6 to 69 fermions held together by a Gaussian well

N identical fermions move in the three-dimensional continuum at zero total momentum, with H = Σpᵢ²/2m + Σv(rᵢⱼ) over all pairs and v(r) = −20 exp(−r²). Units are ħ = m = 1. They have two spin states. Bound the bottom E of the spectrum when these hold 3 + 3, 4 + 4, 10 + 9 or 35 + 34 particles.

Bounds are rounded outwards (lower ones down, upper ones up), with each boson energy in the summary rounded up. Gaps come from the printed numbers.

Pairs. At zero total momentum H is the sum over pairs of ap² + v with a = 2/N (Hall–Post), so an even pair is above that operator's lowest even level, and an odd pair above its lowest odd one (0 if there is none). Even pairs outnumber odd ones by at most Σ(column − row) over the Young diagram whose columns are the spin populations.
Stars. H is also half the sum, over each choice of a central particle, of the others moving independently around it in ap² + v with a = 1/(N − 1) (Lévy-Leblond). They must fill its levels by Pauli's rule. Let Fₙ be the sum of the lowest n states; labels such as 1p count the levels within a partial wave. A spin state with n particles then contributes [(N − n)Fₙ + nFₙ₋₁]/2.
Upper bounds come from determinants of oscillator orbitals, the lowest being exp(−r²/2s), filled in the order x, y, z, xx, xy, xz, yy, …. With Q quanta, their internal kinetic energy is (Q + (3/2)(N − 1))/2s, and their potential energy is a sum of Talmi integrals Iₖ, the means of v in the densities r²ᵏ exp(−r²/2s). As v is concave in r², any tangent α + λr² lies above it, and that solvable problem bounds E from the same side (envelope theory).

N = 3 + 3. At a = 1/3 the even and odd levels are at least −12.90 and −8.64. The diagram gives −3, so at least 9 of the 15 pairs are odd, and E ≥ 6 × (−12.90) + 9 × (−8.64) ≥ −155.2. At a = 1/5 the lowest states are at or above −14.39 (1s) and −10.92 (1p ×3), so E ≥ 3 F₃ + 3 F₂ = 3 × (−36.23) + 3 × (−25.31) ≥ −184.7. The determinant has Q = 4 and ⟨H⟩ = 5.75/s + 5I₀ + 8I₁ + 2I₂. At s = 0.0845, I₀, I₁, … ≈ −15.824, −13.536, −11.579, so ⟨H⟩ ≈ 68.05 − 210.57 and E ≤ −142.5. The tangent at r = 0.596 has α ≈ −19.00 and λ ≈ 14.02, so E ≤ 15α + 11.5√(12λ) ≤ −135.8.

N = 4 + 4. At a = 1/4 the even and odd levels are at least −13.78 and −9.97. The diagram gives −8, so at least 18 of the 28 pairs are odd, and E ≥ 10 × (−13.78) + 18 × (−9.97) ≥ −317.3. At a = 1/7 the lowest states are at or above −15.21 (1s) and −12.20 (1p ×3), so E ≥ 4 F₄ + 4 F₃ = 4 × (−51.81) + 4 × (−39.61) ≥ −365.7. The determinant has Q = 6 and ⟨H⟩ = 8.25/s + (31/4)I₀ + (33/2)I₁ + (15/4)I₂. At s = 0.0704, I₀, I₁, … ≈ −16.41, −14.39, −12.61, so ⟨H⟩ ≈ 117.2 − 411.9 and E ≤ −294.7. The tangent at r = 0.554 has α ≈ −19.230 and λ ≈ 14.714, so E ≤ 28α + 16.5√(16λ) ≤ −285.2.

N = 10 + 9. At a = 2/19 the even and odd levels are at least −15.85 and −13.22. The diagram gives −72, so on average at least 121.5 of the 171 pairs are odd, and E ≥ 49.5 × (−15.85) + 121.5 × (−13.22) ≥ −2391. At a = 1/18 the lowest states are at or above −16.95 (1s), −14.98 (1p ×3), −13.16 (2s) and −13.08 (1d ×5), so E ≥ 4.5 F₁₀ + 10 F₉ + 4.5 F₈ = 4.5 × (−140.45) + 10 × (−127.37) + 4.5 × (−114.29) ≥ −2421. The determinant has Q = 28 and ⟨H⟩ = 27.5/s + (111/4)I₀ + (1553/16)I₁ − (297/16)I₂ + (847/16)I₃ + (189/16)I₄. At s = 0.0438, I₀, I₁, … ≈ −17.633, −16.213, −14.907, −13.706, −12.602, so ⟨H⟩ ≈ 627.9 − 2660.7 and E ≤ −2032. The tangent at r = 0.502 has α ≈ −19.46 and λ ≈ 15.54, so E ≤ 171α + 55√(38λ) ≤ −1991.

N = 35 + 34. At a = 2/69 the even and odd levels are at least −17.78 and −16.33. The diagram gives −1122, so at least 1734 of the 2346 pairs are odd, and E ≥ 612 × (−17.78) + 1734 × (−16.33) ≥ −39198. At a = 1/68 the lowest states are at or above −18.41 (1s), −17.36 (1p ×3), −16.35 (2s), −16.33 (1d ×5), −15.35 (2p ×3), −15.31 (1f ×7), −14.38 (3s), −14.36 (2d ×5) and −14.31 (1g ×9), so E ≥ 17 F₃₅ + 35 F₃₄ + 17 F₃₃ = 17 × (−536.68) + 35 × (−522.37) + 17 × (−508.06) ≥ −36044. The determinant has Q = 206 and ⟨H⟩ = 154/s + ⟨V⟩. At s = 0.022, ⟨H⟩ ≈ 7000 − 38808 and E ≤ −31808. The tangent at r = 0.435 has α ≈ −19.684 and λ ≈ 16.552, so E ≤ 2346α + 308√(138λ) ≤ −31458.

Summary. The first bound puts every pair in the even level. The gap is between the best lower bound and the upper one, relative to the size of the lower bound.
N | no Pauli rule | parity | stars | upper bound | gap
3 + 3 | −193.5 | −155.2 | −184.7 | −142.5 | 8.2% (parity)
4 + 4 | −385.9 | −317.3 | −365.7 | −294.7 | 7.1% (parity)
10 + 9 | −2711 | −2391 | −2421 | −2032 | 15% (parity)
35 + 34 | −41712 | −39198 | −36044 | −31808 | 12% (stars)
Subtracting the energy of a Gaussian state of as many bosons proves that antisymmetry costs at least −155.2 + 193.2 = 38.0 for N = 6, −317.3 + 385.4 = 68.1 for N = 8, −2391 + 2709 = 318 for N = 19 and −36044 + 41689 = 5645 for N = 69.